Ising model on the ABC-stacked kagome lattice, with J₁, J₂, J₃ and J₄

The infinite ABC-stacked kagome lattice has sites (3,0,0), (1,1,0), (0,1,1), repeated with periods (2,0,1), (0,2,−1) and (−2,2,1), with metric R² = x² + xy + y² + 4z². Each site has a spin σ = ±1, and H = Σ J σᵢσⱼ, counting each pair once, with couplings labelled by symmetry class.

class | R² | example | pairs per site
1 | 3 | (3,0,0) to (1,1,0) | 2
2 | 5 | (1,1,0) to (0,1,1) | 2
3 | 8 | (−2,1,0) to (0,1,1) | 2
4 | 9 | (3,0,0) to (0,3,0) | 2

Bound the ground-state energy per site, E₀, for (J₁, J₂, J₃, J₄) = (−6, −3, 5, 4), (5, 2, 2, −3), (5, 4, 1, 1) and (6, −2, −1, 1).

With spatial averages C = ⟨σᵢσⱼ⟩, the energy per site is E = 2J₁C₁ + 2J₂C₂ + 2J₃C₃ + 2J₄C₄. An inequality that holds in every state of a small cluster can be averaged over all the cluster's symmetry images. That makes it a linear constraint on these moments in any configuration, periodic or not. Below, a, b, c, … are the values on a cluster's sites, in order, and brackets give the classes of their pairs. Each step adds a constraint that the last optimum violates, and minimizes E again. The steps were picked from a wider search, with the final certificate known.

For (−6, −3, 5, 4), E = −12C₁ − 6C₂ + 10C₃ + 8C₄. Term by term, E ≥ −36 at the moments (C₁, C₂, C₃, C₄) = (1, 1, −1, −1).
On the triangle a (3,0,0), b (1,1,0), c (0,3,0) [ab, bc in class 1; ac in 4], ⟨(a−b+c)²⟩ = 3 − 4C₁ + 2C₄ ≥ 1, as the sum is odd, so L₁ = 1 − 2C₁ + C₄ ≥ 0. It was −2 at the last optimum; now linear programming gives E ≥ −24 at (0, 1, −1, −1).
On the right triangle a (2,−1,0), b (1,1,0), c (0,1,1) [ab in 1; bc in 2; ac in 3], (a−b+c)² ≥ 1 gives L₂ = 1 − C₁ − C₂ + C₃ ≥ 0. It was −1; now E ≥ −18 at (0, 0, −1, −1).
On (1,−2,0), (−2,1,0), (1,1,0) [all pairs in class 4], (a+b+c)² ≥ 1 gives L₃ = 1 + 3C₄ ≥ 0. It was −2; now E ≥ −44/3 at (1/3, −1/3, −1, −1/3).
On (−2,1,0), (1,1,0), (0,1,1) [bc in 2; ac in 3; ab in 4], (a+b+c)² ≥ 1 gives L₄ = 1 + C₂ + C₃ + C₄ ≥ 0. It was −2/3; now E ≥ −40/3 at (1/3, 0, −2/3, −1/3).
On a (2,−1,0), b (3,0,0), c (1,1,0), d (1,−1,1), e (0,1,1), f (1,2,1) [ab, ac, bc, de, ef in 1; ad, ce, cf in 2; ae, bf, cd in 3; df in 4; af, bd, be in a further class 5, with R² = 11], ⟨(b+c+2d+f−a−e)²⟩ = 9 − 8C₁ − 4C₂ + 8C₃ + 4C₄ ≥ 1, so L₅ = 2 − 2C₁ − C₂ + 2C₃ + C₄ ≥ 0. It was −1/3; now E ≥ −12 at (1/3, 1/3, −1/3, −1/3).
The certificate is E + 12 = L₁ + 2L₂ + L₃ + 4L₅, in which no term is negative. From above, a search of periodic cells suggests σ = −1 only where x + 2y + 2z ≡ 0, 1, 2, 5 mod 8 (12-site cell). Per cell 8 of 24, 8 of 24, 16 of 24 and 16 of 24 pairs are antiparallel, which matches the optimum, so E₀ = −12.
Relative to the ordering energy (a uniformly random configuration’s energy minus this one’s), 12, the gap went 200%, 100%, 50%, 22%, 11%, 0, and dropping one constraint reopens it to 11% (L₁), 5.6% (L₂), 17% (L₃) or 11% (L₅). For general couplings the multipliers are −J₁ − J₃ on L₁, −4J₂ − 2J₃ on L₂, (J₁ − 2J₂ − J₃ + 2J₄)/3 on L₃ and 2J₂ + 2J₃ on L₅. Varying J₂ alone, the proof holds for −5 ≤ J₂ ≤ −5/2.

For (5, 2, 2, −3), E = 10C₁ + 4C₂ + 4C₃ − 6C₄. With L₁ to L₅, E ≥ −24 at (−1, −1, −1, 1).
On (2,−1,0), (3,0,0), (1,1,0) [all pairs in class 1], (a+b+c)² ≥ 1 gives L₆ = 1 + 3C₁ ≥ 0. It was −2; now E ≥ −52/3 at (−1/3, −1, −1, 1).
On (1,1,0), (0,1,1), (1,2,1) [bc in 1; ab, ac in 2], (a+b+c)² ≥ 1 gives L₇ = 1 + C₁ + 2C₂ ≥ 0. It was −4/3; now E ≥ −44/3 at (−1/3, −1/3, −1, 1).
On the sites of L₄, (a−b+c)² ≥ 1 gives L₈ = 1 − C₂ + C₃ − C₄ ≥ 0. It was −2/3; now E ≥ −12 at (−1/3, −1/3, −1/3, 1).
On a (2,−1,0), b (3,0,0), c (1,1,0), d (1,−1,1), e (0,1,1), f (1,2,1), add these lines, whose means follow the arrows:
  ab + ac + bc + ef → 4C₁
  2ad + ce + cf → 4C₂
  ae + bf → 2C₃
  −2df → −2C₄
  be − af → 0, in class 5
Over 2⁶ states the least sum is −4, so L₉ = 2 + 2C₁ + 2C₂ + C₃ − C₄ ≥ 0. It was −2/3; now E ≥ −92/9 at (−1/3, −1/9, −1/9, 1).
The certificate is E + 92/9 = (14/9)L₆ + (4/3)L₈ + (8/3)L₉ + 2(1 − C₄). Take σ = −1 only where 2x − z ≡ 0, 1, 3 mod 6 (18-site cell). Per cell 24 of 36, 20 of 36, 20 of 36 and 0 of 36 pairs are antiparallel, which matches the optimum, so E₀ = −92/9.
Relative to the ordering energy, 92/9, the gap went 135%, 70%, 43%, 17%, 0, and dropping one constraint reopens it to 30% (L₆), 17% (L₈) or 17% (L₉). As C₃ = −1/9 − (2/9)L₆ + (2/3)L₈ + (1/3)L₉ − (1 − C₄), any configuration within ε of E₀ has −1/9 − (1/2)ε ≤ C₃ ≤ −1/9 + (1/2)ε.

For (5, 4, 1, 1), E = 10C₁ + 8C₂ + 2C₃ + 2C₄. With L₁ to L₉, E ≥ −22/3 at (−1/3, −1/3, −2/3, 0).
On the sites of L₂, (a+b+c)² ≥ 1 gives L₁₀ = 1 + C₁ + C₂ + C₃ ≥ 0. It was −1/3, but (−1/3, −1/3, −1/3, −1/3) still reaches −22/3.
On the sites of L₉, add:
  3de + 2(ac + ef) → 7C₁
  2(ad + ce + cf) → 6C₂
  2(ae + cd) → 4C₃
  2df → 2C₄
  2af − (bd + be) → 0, in class 5
Over 2⁶ states the least sum is −5, so L₁₁ = 5 + 7C₁ + 6C₂ + 4C₃ + 2C₄ ≥ 0. It was −4/3; now E ≥ −20/3 at (−1/3, −1/3, 0, −1/3).
The certificate is E + 20/3 = (1/3)L₃ + (4/3)L₆ + (5/2)L₇ + (1/2)L₁₁. Take σ = −1 only where 2x − 3y + 4z ≡ 0, 1, 3, 5, 6, 8, 11, 14 mod 16 (24-site cell). Per cell 32 of 48, 32 of 48, 24 of 48 and 32 of 48 pairs are antiparallel, which matches the optimum, so E₀ = −20/3.
Relative to the ordering energy, 20/3, the gap went 10%, 10%, 0, and dropping one constraint reopens it to 10% (L₃), 40% (L₆), 50% (L₇) or 10% (L₁₁). For general couplings the multipliers are (2J₄ − J₃)/3 on L₃, (2J₁ − J₂ − 2J₃)/3 on L₆, (2J₂ − 3J₃)/2 on L₇ and J₃/2 on L₁₁. Varying J₃ alone, the proof holds for 0 ≤ J₃ ≤ 2. Below 0 the structure is beaten by σ = +1 only where y ≡ 0 mod 2 (3-site cell), with moments (−1/3, −1/3, 1, −1/3). Above 2 it is beaten by σ = −1 only at (1,1,0), (−1,0,1), (0,1,1), (3,1,1), (1,0,2), (0,1,4), with periods (4,−2,0), (0,2,2), (2,4,−1) (12-site cell), with moments (−1/3, −1/3, −1/3, 1/3).

For (6, −2, −1, 1), E = 12C₁ − 4C₂ − 2C₃ + 2C₄. With L₁ to L₁₁, E ≥ −32/3 at (−1/3, 1, 1, −1/3).
On the sites of L₄, (a+b−c)² ≥ 1 gives L₁₂ = 1 − C₂ − C₃ + C₄ ≥ 0. It was −4/3; now E ≥ −8 at (−1/3, 1, 1, 1).
On the sites of L₇, (b+c−a)² ≥ 1 gives L₁₃ = 1 + C₁ − 2C₂ ≥ 0. It was −4/3; now E ≥ −20/3 at (−1/3, 1/3, 1, 1/3).
On the sites of L₉, add:
  3de + 2(ac + ef) → 7C₁
  −2(ad + ce + cf) → −6C₂
  −2(ae + cd) → −4C₃
  2df → 2C₄
  bd + be − 2af → 0, in class 5
Over 2⁶ states the least sum is −5, so L₁₄ = 5 + 7C₁ − 6C₂ − 4C₃ + 2C₄ ≥ 0. It was −8/3; now E ≥ −6 at (−1/3, 1/3, 0, −1/3).
The certificate is E + 6 = (1/3)L₃ + (8/3)L₆ + (1/2)L₁₃ + (1/2)L₁₄. Take σ = −1 only at (1,1,0), (0,3,0), (0,1,1), (1,2,1), (2,1,2), (1,3,2), with periods (2,2,0), (4,−4,1), (−4,4,2) (12-site cell). Per cell 16 of 24, 8 of 24, 12 of 24 and 16 of 24 pairs are antiparallel, which matches the optimum, so E₀ = −6.
Relative to the ordering energy, 6, the gap went 78%, 33%, 11%, 0, and dropping one constraint reopens it to 11% (L₃), 54% (L₆), 6.7% (L₁₃) or 11% (L₁₄). The simpler choice of σ = +1 only where y ≡ 0 mod 2 (3-site cell) has moments (−1/3, −1/3, 1, −1/3), so the certificate's nonzero term is L₁₃ = 4/3, and it lies (1/2)·(4/3) = 2/3 above the lower bound.

The searches whose results were kept took 1 s.